Moment hierarchy for the spin-2 Heisenberg model on the stacked triangular kagome lattice, J = (0.2, −1, 0.3, 1)

Spins 2 sit on the infinite stacked triangular kagome lattice (identical layers directly above each other). Its 3D cell has nine sites (A1 to A3, B1 to B6), and B5(0,−1,0) is B5 shifted by (0,−1,0) cells. Each cell's 27 bonds form four symmetry classes:
class 1, J₁ = 0.2: A1–B1, A1–B3, A1–B5(0,−1,0), A1–B6(0,−1,0), A2–B1, A2–B2, A2–B4, A2–B5, A3–B2, A3–B3, A3–B4(−1,0,0), A3–B6(−1,0,0) (in a layer, making sheets)
class 2, J₂ = −1: B1–B2, B1–B3, B2–B3, B4–B5, B4–B6, B5–B6 (in a layer, making triangles)
class 3, J₃ = 0.3: A1–A1(0,0,1), A2–A2(0,0,1), A3–A3(0,0,1) (between layers, making chains)
class 4, J₄ = 1: B1–B1(0,0,1), B2–B2(0,0,1), B3–B3(0,0,1), B4–B4(0,0,1), B5–B5(0,0,1), B6–B6(0,0,1) (between layers, making chains)
H = Σ J Sᵢ·Sⱼ counts each bond once, with ħ = 1. Bound the ground-state energy per site, e.

Bounds and proved ranges are rounded outwards (lower ends down, upper ends up), and a tiny safety margin can shift even round values. Gaps and percentages come from the printed numbers.

Let c₁, c₂, c₃, c₄ be the means of ⟨S·S⟩ over each class. Then e = (4/15)c₁ − (2/3)c₂ + 0.1 c₃ + (2/3)c₄. Adding angular momenta shows −c₂ ≥ −4 on a bond, 2c₄ ≥ −10 on a two-arm star (B1, B1(0,0,1), B1(0,0,−1)), c₁ + 2c₃ ≥ −14 on a three-arm star (A1, B1, A1(0,0,1), A1(0,0,−1)) and c₁ + 2c₄ ≥ −14 on a three-arm star (B1, A1, B1(0,0,1), B1(0,0,−1)). Multiplying by 2/3, 7/60, 0.05 and 13/60 and summing gives e ≥ −7.5667.

Any state bounds e from above. These repeat a unit along the given cell vectors, perhaps with commuting or disjoint gates on top, so that interval arithmetic can evaluate them on the infinite lattice.
optimized unit | repeated by | e ≤
18 unentangled spins | (1,0,0) (0,1,0) (0,0,2) | −6.8 + 10⁻⁶
18 spins with 54 commuting gates exp(−iθSᶻSᶻ), one a bond, in local axes | (1,0,0) (0,1,0) (0,0,2) | −7.0027
two 6-site and three 2-site clusters | (1,0,0) (0,1,0) (0,0,2) | −6.9022
two 6-site and three 2-site clusters joined by nine 2-site gates | (1,0,0) (0,1,0) (0,0,2) | −7.0034

The matrix ⟨P†Q⟩ over any list of operators is positive semidefinite in every state. A ground state averaged over symmetries keeps its energy, so entries can be equated under translations and 24 point operations, and many vanish or coincide by spin symmetries and time reversal. Optimizing over the remaining entries, or moments, is a semidefinite program, whose dual certificate is verified in interval arithmetic. Lists are centred on A1 and B1, with 1 included, and reach is the sum of an operator's sites' distances from the centre, in bonds. For example, with A1, B1, A1(0,0,1) as sites 0 to 2, the matrix's real part, summed over components, includes
P \ Q | S₀ | S₁ | S₂ | iS₀×S₁ | iS₀×S₂
S₀ | 6 | c₁ | c₃ | −c₁ | −c₃
S₁ | c₁ | 6 | ⟨S₁·S₂⟩ | c₁ | 0
S₂ | c₃ | ⟨S₁·S₂⟩ | 6 | 0 | c₃
iS₀×S₁ | −c₁ | c₁ | 0 | 36 − c₁ − ⟨(S₀·S₁)²⟩ | 6⟨S₁·S₂⟩ − Re⟨(S₀·S₁)(S₀·S₂)⟩
iS₀×S₂ | −c₃ | 0 | c₃ | 6⟨S₁·S₂⟩ − Re⟨(S₀·S₁)(S₀·S₂)⟩ | 36 − c₃ − ⟨(S₀·S₂)²⟩

rung | operators added (how many at each centre) | moments | e ≥ | relative gap to −7.0034 | uncertified c₁, c₂, c₃, c₄ | seconds
1 | Sᵢ to reach 1 (7+7) | 12 | −10.2001 | 46% | −6.00, 6.00, −6.00, −6.00 | <0.1
2 | Sᵢ to reach 2 (23+22) | 41 | −10.2001 | 46% | −6.00, 6.00, −6.00, −6.00 | <0.1
3 | Sᵢ·Sⱼ on bonds to reach 4 (42+41) | 184 | −10.2001 | 46% | −6.00, 6.00, −6.00, −6.00 | <0.1
4 | Sᵢ×Sⱼ on bonds to reach 4 (42+41) | 424 | −7.1769 | 2.5% | −4.11, 3.93, −4.46, −4.52 | 0.2
5 | rank-2 SᵢSⱼ on bonds to reach 4 (42+41) | 424 | −7.1768 | 2.5% | −4.11, 3.93, −4.46, −4.52 | 0.2
6 | products of spins two steps apart to reach 2 (87+81) | 1182 | −7.1301 | 1.8% | −4.05, 3.91, −4.44, −4.50 | 1
7 | three-spin products to reach 2 (60+60) | 1325 | −7.1250 | 1.7% | −4.05, 3.91, −4.44, −4.49 | 2
8 | Sᵢ to reach 4 (103+97); Sᵢ×Sⱼ on bonds to reach 6 (112+106); products of spins two steps apart to reach 3 (123+135) | 4237 | −7.0854 | 1.2% | −4.03, 3.91, −4.40, −4.44 | 29
Rank 2 is the symmetric traceless part of the tensor product, and pairs two steps apart get all three products. Three-spin products live on connected triples, as Sᵢ(Sⱼ·Sₖ) and Sᵢ·(Sⱼ×Sₖ). The levels of a bond require −c₂ ≥ −4, but rungs 1, 2 and 3 have −6.00, −6.00 and −6.00. Rung 4 has −3.93.

Starting from rung 7's −7.1250, each group of operators is either dropped or extended by one shell, and the extensions' gains were used to choose rung 8:
operators | e ≥ if dropped | next reach (how many) | moments | e ≥ if extended
Sᵢ | −7.1614 | 3 (53+50) | 1630 | −7.1008
Sᵢ·Sⱼ on bonds | −7.1279 | 5 (96+91) | 1794 | −7.1248
Sᵢ×Sⱼ on bonds | −7.1516 | 5 (96+91) | 2248 | −7.1030
rank-2 SᵢSⱼ on bonds | −7.1250 | 5 (96+91) | 2717 | −7.1250
products of spins two steps apart | −7.1405 | 3 (123+135) | 1713 | −7.1239
three-spin products | −7.1301 | 3 (164+164) | 2689 | −7.1214
Dropping Sᵢ costs most, 0.0364 or 30% of that rung's gap. Of the extensions that were run, that of Sᵢ gains most, 0.0242 or 20% of that rung's gap.

Rung 8 raises the −7.5667 worked out above to −7.0854, with a separate certificate that isn't printed. So −7.0854 ≤ e ≤ −7.0034, which is 0.2034 to 0.2854 below the unentangled state's −6.8. Quantum Monte Carlo on 2592 sites at temperature 1/20 gives an uncertified −7.0655 ± 0.0017, 24% of the way from the lower bound to the upper. Minimizing and maximizing a mean under rung 7 and e ≤ −7.0034 bounds it too.
symmetry-averaged mean | rung 8, uncertified | best trial state | proved range
c₁ | −4.028 | −3.859 | −4.362 to −3.314
c₂ | 3.912 | 3.891 | ≥ 3.614
c₃ | −4.404 | −4.379 | not run
c₄ | −4.444 | −4.413 | −4.678 to −4.172
S·S on A1–A1(0,0,2) (2 steps) | 3.895 | not run | ≥ 2.326
S·S on A1–B1(0,0,1) (2 steps) | 3.849 | not run | 3.228 to 3.998
S·S on A1–B1(0,0,2) (3 steps) | −3.826 | not run | −4.303 to −2.930
S·S on A1–B2(0,0,1) (3 steps) | 3.823 | not run | not run
S·S on A1–B2(0,0,2) (4 steps) | −3.813 | not run | not run

At other values of J₄, rung 7 and a state with commuting gates, its repeating unit and angles chosen afresh for each row, give these bounds, beside the rung's uncertified means:
J₄ | e ≥ | e ≤ | relative gap | c₁ | c₂ | c₃ | c₄ | S·S on A1–A1(0,0,2)
0.25 | −4.9234 | −4.8695 | 1.1% | −4.21 | 3.98 | −4.32 | −4.28 | 3.89
0.5 | −5.6453 | −5.5676 | 1.4% | −4.15 | 3.96 | −4.37 | −4.38 | 3.91
0.75 | −6.3805 | −6.2803 | 1.6% | −4.10 | 3.94 | −4.41 | −4.44 | 3.92
1.25 | −7.8765 | −7.7319 | 1.9% | −4.01 | 3.89 | −4.46 | −4.53 | 3.91
1.5 | −8.6334 | −8.4660 | 2.0% | −3.96 | 3.86 | −4.48 | −4.56 | 3.91
2 | −10.1596 | −9.9441 | 2.2% | −3.89 | 3.81 | −4.51 | −4.60 | 3.90